The transverse-field Ising model on a polyhedron of 6 triangles and 3 quadrilaterals, at Γ = 2

With Pauli matrices on 8 sites, H = C − Γ Σ Xᵢ and C = Σ J ZᵢZⱼ over 15 bonds:
J = 2 on 5–7, 5–8, 7–8
J = 1 on 1–2, 1–4, 1–8, 3–5, 3–7, 5–6, 6–7, 6–8
J = −1 on 2–3, 2–7, 3–4, 4–5
Bound the lowest energy E₀.

Bounds are rounded outwards (lower ones down, upper ones up), and the values g(b) are rounded down before they are summed. Errors come from the printed bounds.

C is least, −8, in 6 configurations, such as {1,5,7} down, which frustrates 2–7, 4–5, 5–7, 6–8. So −8 − 8×2 = −24 ≤ E₀ ≤ −16, the energy with every X = 1. Give each site half of its bonds' energy, of size at most ½Σ|J|. Xᵢ anticommutes with that, so E₀ ≥ −4×√(2² + 1.5²) − √(2² + 2²) − √(2² + 3²) − 2×√(2² + 3.5²) ≥ −24.497. That ignores frustration. Sharing out only 0.4C, and bounding the rest by C's minimum, E₀ ≥ −0.6×8 − 4×√(2² + 0.6²) − √(2² + 0.8²) − √(2² + 1.2²) − 2×√(2² + 1.4²) ≥ −22.522.

No off-diagonal element is positive, so E₀ ≥ min Hψ/ψ over configurations, for any ψ > 0 (Barta). Take ψ = r^(C/2) with r = 0.838. If flipping site i raises C by 2bᵢ, then Hψ/ψ = Σ g(bᵢ) with g(b) = −b/2 − 2×0.838ᵇ, which is at least −4.081 at b = 7, −3.693 at 6, −3.327 at 5, −2.987 at 4, −2.677 at 3, −2.405 at 2, −2.176 at 1, −2 at 0, −1.887 at −1, −1.849 at −2, −1.899 at −3, −2.056 at −4, −2.34 at −5, −2.776 at −6, −3.392 at −7. The worst configuration at each value of C:
C | configurations | down spins of the worst | Hψ/ψ
−8 | 6 | {1,5,7} | 2g(4) + g(3) + 5g(1) ≥ −19.531
−6 | 26 | {1,5,6,7} | g(6) + g(4) + g(3) + 2g(1) + 3g(−1) ≥ −19.37
−4 | 44 | {1,4,5} | g(7) + g(3) + g(1) + 2g(0) + 3g(−1) ≥ −18.595
−2 | 50 | {1,6} | 4g(3) + g(0) + g(−2) + 2g(−3) ≥ −18.355
0 | 46 | {2,3,4,6} | g(4) + g(3) + 3g(1) + 2g(−3) + g(−4) ≥ −18.046
2 | 28 | {1,3,5,6,7} | g(6) + g(3) + 3g(−1) + 2g(−3) + g(−4) ≥ −17.885
4 | 16 | {1} | 3g(3) + g(0) + g(−3) + g(−4) + 2g(−5) ≥ −18.666
6 | 12 | {2,3,4} | g(4) + 3g(1) + g(−3) + 2g(−5) + g(−6) ≥ −18.87
8 | 10 | {2,4,6} | g(3) + g(1) + 2g(−1) + 2g(−4) + 2g(−5) ≥ −17.419
10 | 10 | {1,2} | g(3) + g(1) + g(−2) + 2g(−3) + g(−4) + g(−5) + g(−7) ≥ −18.288
12 | 4 | {2} | g(1) + 2g(−1) + g(−2) + g(−3) + g(−5) + g(−6) + g(−7) ≥ −18.206
14 | 2 | {2,4} | g(1) + 2g(−1) + g(−3) + g(−4) + g(−6) + 2g(−7) ≥ −19.465
16 | 2 | {1,2,4} | g(−1) + 3g(−3) + 2g(−4) + 2g(−7) ≥ −18.48
So Barta's bound is E₀ ≥ −19.531.

The eigenvector certifies −18.02768 ≤ E₀ ≤ −18.02767. It has mean X ≈ 0.91, and weight ≈ 0.11 on the 6 minima of C. Optimized Barta and Rayleigh bounds, with sizes counted after symmetry, and errors from that upper end relative to the 2.02767 that it gains below −16:
  log ψ ∝ C (1 parameter): −19.523 (74%) and −17.973 (2.7%)
  a weight per bond (9 parameters): −18.737 (35%) and −17.995 (1.6%)
  + ZᵢZⱼ at distance 2 (18 parameters): −18.236 (10%) and −18.0257 (0.097%)
  + any function of each bᵢ (31 parameters): −18.060 (1.6%) and −18.02756 (<0.01%)
Minimizing ⟨H⟩ subject only to ⟨O†O⟩ ≥ 0 needs no enumeration. It gives −18.181 (7.6%; 60 moments) with O spanned by 1 and single Paulis, −18.181 (7.6%; 138 moments) with bond ZZ too and −18.0304 (0.13%; 838 moments, 0.7 s) with all bond strings.

The two simple lower bounds at other fields, each retuned, with wC shared out among the sites and the rest bounded by C's minimum:
Γ | w | anticommutation ≥ | r | Barta ≥ | E₀ ≤
0.25 | 0.05 | −9.82 | 0.62 | −8.91 | −8.26
1 | 0.2 | −15.27 | 0.763 | −12.94 | −11.31
3 | 0.6 | −29.79 | 0.8766 | −26.72 | −25.49
10 | 1 | −82.28 | 0.9543 | −81.06 | −80.54